Proving Temple's hypothesis for ¹Σ⁺ and ³Π in Li₃H⁸⁺ (line with spacings R, 2R and R, R = 1 bohr)

Two electrons move in the continuum around fixed nuclei: Li(1), Li(2), H and Li(3) lie on a line in that order, with spacings R, 2R and R, where R = 1. In atomic units Ĥ = h₁ + h₂ + 1/r₁₂, with h = −∇²/2 − 3/r_Li(1) − 3/r_Li(2) − 1/r_H − 3/r_Li(3). Energies omit the nuclear repulsion, 3/1 + 9/1 + 3/2 + 3/3 + 9/3 + 9/4 = 19.75. The point group is C∞v, of whose rotations about the z axis only multiples of 45° are used to sort the states. In each of the sectors ¹Σ⁺ (totally symmetric) and ³Π (transforming like x), the levels are E₀ ≤ E₁ ≤ …, with each multiplet counted once. How much repulsion must a bound on E₁ keep for Temple's inequality to bound E₀?

Bounds are rounded outwards (lower ones and ρ down, upper ones up). Gaps and widths come from the printed numbers, and the gaps are rounded up.

For a normalized ψ of K symmetrized correlated Gaussians, λ = ⟨Ĥ⟩ is an upper bound and r = (Ĥ − λ)ψ is the residual. If λ < ρ ≤ E₁, then (Ĥ − E₀)(Ĥ − ρ) ≥ 0, which gives Temple's E₀ ≥ λ − ‖r‖²/(ρ − λ). Even with half its kinetic energy, h is certified to stay above −17. So with T the electrons' kinetic energy and any s > 0, Ĥ + c ≥ (T + s)/2 for c = 34 + s/2. Dividing the product by Ĥ + c discounts the residual's short wavelengths, and gives the weighted bound E₀ ≥ λ − μ(ρ + c)/(ρ − λ) for a certified μ ≥ 2⟨r|(T + s)⁻¹|r⟩. Both norms are rounded up far enough to cover the rounding of λ.

The states of h below −2.38 are counted by the eigenvalues above 1 of its Birman–Schwinger kernel. Expanding that in 2024 Sturmians, with a bound on the rest, shows that eigenvalue number 24 is at most 0.993, so there are only 23: 9×σ + 5×π + 2×δ. Gaussian orbitals |i⟩ approximate those, and 4×σ + 3×π more, marked °, allow for correlation. Bounds on their residuals prove h ≥ Σ eᵢ|i⟩⟨i| − 2.38(1 − P), where P projects on all 33. These are the main ones used below, with their radius about the centre of charge, their mean inverse distance from each kind of centre (which shows where they sit) and their e:

orbital | √⟨r²⟩ | ⟨1/r_Li(1)⟩ | ⟨1/r_Li(2)⟩ | ⟨1/r_H⟩ | ⟨1/r_Li(3)⟩ | e
1σ | 1.36 | 1.85 | 2.32 | 0.43 | 0.30 | −9.511
2σ | 1.57 | 2.33 | 1.91 | 0.42 | 0.29 | −7.625
3σ | 2.18 | 0.26 | 0.35 | 1.10 | 2.93 | −7.352
4σ | 1.40 | 0.44 | 0.71 | 1.28 | 0.83 | −4.918
1π | 1.6 | 0.93 | 1.03 | 0.42 | 0.30 | −4.758
2π | 2.0 | 0.42 | 0.49 | 0.75 | 0.66 | −3.755
7σ | 2.6 | 0.76 | 0.60 | 0.48 | 0.38 | −3.308
3π | 2.2 | 0.60 | 0.59 | 0.54 | 0.56 | −3.278
5π | 2.7 | 0.43 | 0.44 | 0.52 | 0.47 | −2.431
6π° | 2.3 | 0.77 | 0.58 | 0.62 | 0.83 | −2.124

Without repulsion a configuration has its bare energy, the sum of its e. A state with an electron outside P is only known to lie above −9.511 − 2.38 = −11.891, a ceiling on every bound from these orbitals. Bazley's projection restores part of the repulsion: by Cauchy–Schwarz, 1/r₁₂ is at least the operator that is (Q r₁₂ Q)⁻¹ on a set Q of configurations and 0 elsewhere, so that replacement lowers every level. A bound is set either by an eigenvalue of the matrix inside Q or by something left outside. Q starts from the lowest two configurations. Each later step adds the lowest one outside if that holds the bound down, and otherwise the one that gains most at that step. The first few give a certificate: with their bare energies D on a diagonal and a rounded matrix M ≥ Q r₁₂ Q, completing squares in D + M⁻¹ − x leaves as many negative ones as there are eigenvalues below x. That is done with the exact M⁻¹ and shown rounded, without terms under 0.0005, and rounding M and x can leave it a little below the table's row for the same configurations. The conclusions use each table's last row, and not these short certificates. Each table also shows how far below λ the two bounds on E₀ fall with that ρ, rounded up.

¹Σ⁺ has 13·14/2 (σ⊗σ) + 8·9/2 (π⊗π) + 2·3/2 (δ⊗δ) = 130 configurations. With K = 256 (28 s), λ = −17.508524, ‖r‖² = 0.522, s = 5, c = 36.5 and μ = 6.75×10⁻⁶.

added to Q | its bare energy | ρ set by | ρ | ρ − λ | Temple gap | weighted gap
nothing |  | 1σ 2σ | −17.136 | 0.372524 | 1.41 | 0.000351
(1σ)² | −9.511 − 9.511 = −19.022 | 1σ 2σ | −17.136 | 0.372524 | 1.41 | 0.000351
1σ 2σ | −9.511 − 7.625 = −17.136 | 1σ 3σ | −16.863 | 0.645524 | 0.809 | 0.000206
1σ 3σ | −9.511 − 7.352 = −16.863 | Q's matrix | −16.566 | 0.942524 | 0.554 | 0.000143
2σ 3σ | −7.625 − 7.352 = −14.977 | Q's matrix | −16.562 | 0.946524 | 0.552 | 0.000143
1σ 4σ | −9.511 − 4.918 = −14.429 | Q's matrix | −16.560 | 0.948524 | 0.551 | 0.000142
1σ 7σ | −9.511 − 3.308 = −12.819 | Q's matrix | −16.559 | 0.949524 | 0.550 | 0.000142
all 130 |  | Q's matrix | −16.558 | 0.950524 | 0.550 | 0.000142

Dropping the repulsion already gives ρ > λ. For the first three, with x = −16.567:

rows of M | rows of M⁻¹, to four decimals | diagonal of D + M⁻¹ − x
0.826  −0.049  −0.011 | 1.2158  0.0859  0.0066 | −1.2392
−0.049  0.701  −0.102 | 0.0859  1.4389  0.0440 | 0.8699
−0.011  −0.102  3.357 | 0.0066  0.0440  0.2992 | 0.0032

The quadratic form is about −1.239(v₁ − 0.069v₂ − 0.005v₃)² + 0.876(v₂ + 0.051v₃)² + 0.0010v₃². Outside Q nothing is below (2σ)² at −15.250, so E₁ ≥ −16.567, against the table's −16.566.

³Π has 13·8 (σ⊗π) + 8·2 (π⊗δ) = 120 configurations. With K = 256 (52 s), λ = −13.40235, ‖r‖² = 0.469, s = 10, c = 39 and μ = 6.77×10⁻⁵. This ψ also reaches ³Φ, which Bazley's bound puts above −11.891.

added to Q | its bare energy | ρ set by | ρ | ρ − λ | Temple gap | weighted gap
nothing |  | 1σ 2π | −13.266 | 0.13635 | 3.44 | 0.01278
1σ 1π | −9.511 − 4.758 = −14.269 | 1σ 2π | −13.266 | 0.13635 | 3.44 | 0.01278
1σ 2π | −9.511 − 3.755 = −13.266 | Q's matrix | −12.882 | 0.52035 | 0.902 | 0.00340
1σ 3π | −9.511 − 3.278 = −12.789 | Q's matrix | −12.877 | 0.52535 | 0.893 | 0.00337
2σ 2π | −7.625 − 3.755 = −11.380 | Q's matrix | −12.873 | 0.52935 | 0.886 | 0.00335
1σ 6π° | −9.511 − 2.124 = −11.635 | Q's matrix | −12.870 | 0.53235 | 0.881 | 0.00333
1σ 5π | −9.511 − 2.431 = −11.942 | Q's matrix | −12.868 | 0.53435 | 0.878 | 0.00332
all 120 |  | Q's matrix | −12.861 | 0.54135 | 0.867 | 0.00327

Dropping the repulsion already gives ρ > λ. For the first three, with x = −12.877:

rows of M | rows of M⁻¹, to four decimals | diagonal of D + M⁻¹ − x
1.329  −0.175  0.005 | 0.7595  0.0541  0.0148 | −0.6325
−0.175  2.654  −0.714 | 0.0541  0.4143  0.1260 | 0.0253
0.005  −0.714  2.345 | 0.0148  0.1260  0.4648 | 0.5528

The quadratic form is about −0.632(v₁ − 0.085v₂ − 0.023v₃)² + 0.553(v₃ + 0.230v₂)² + 0.0006v₂². Outside Q nothing is below 2σ 1π at −12.383, so E₁ ≥ −12.877.

Below, E₀ is enclosed by λ and the smallest gap. Separate Ritz calculations bound E₁ from above. The width of E₀'s enclosure is given relative to the ionization energy (the ion's ground energy, from a separate trial function, less this level's upper bound: −9.496 + 17.508 = 8.012 for ¹Σ⁺, −9.496 + 13.402 = 3.906 for ³Π).

sector | leading configurations of E₀ → E₁ (uncertified) | E₀ | width | E₁ | E₁ − E₀
¹Σ⁺ | (1σ)² (97%) → 1σ 3σ (over 99%) | [−17.508666, −17.508524] | 0.0018% | [−16.558, −16.504] | [0.950, 1.005]
³Π | 1σ 1π (97%) → 1σ 2π (91%) | [−13.40562, −13.40235] | 0.084% | [−12.861, −12.835] | [0.541, 0.571]

The second Ritz value of ψ's Gaussians, −16.480 in ¹Σ⁺, is above E₁ and would be a false ρ. ³Π is not the lowest triplet, as a separate trial function gives ³Σ⁺ ≤ −16.50565.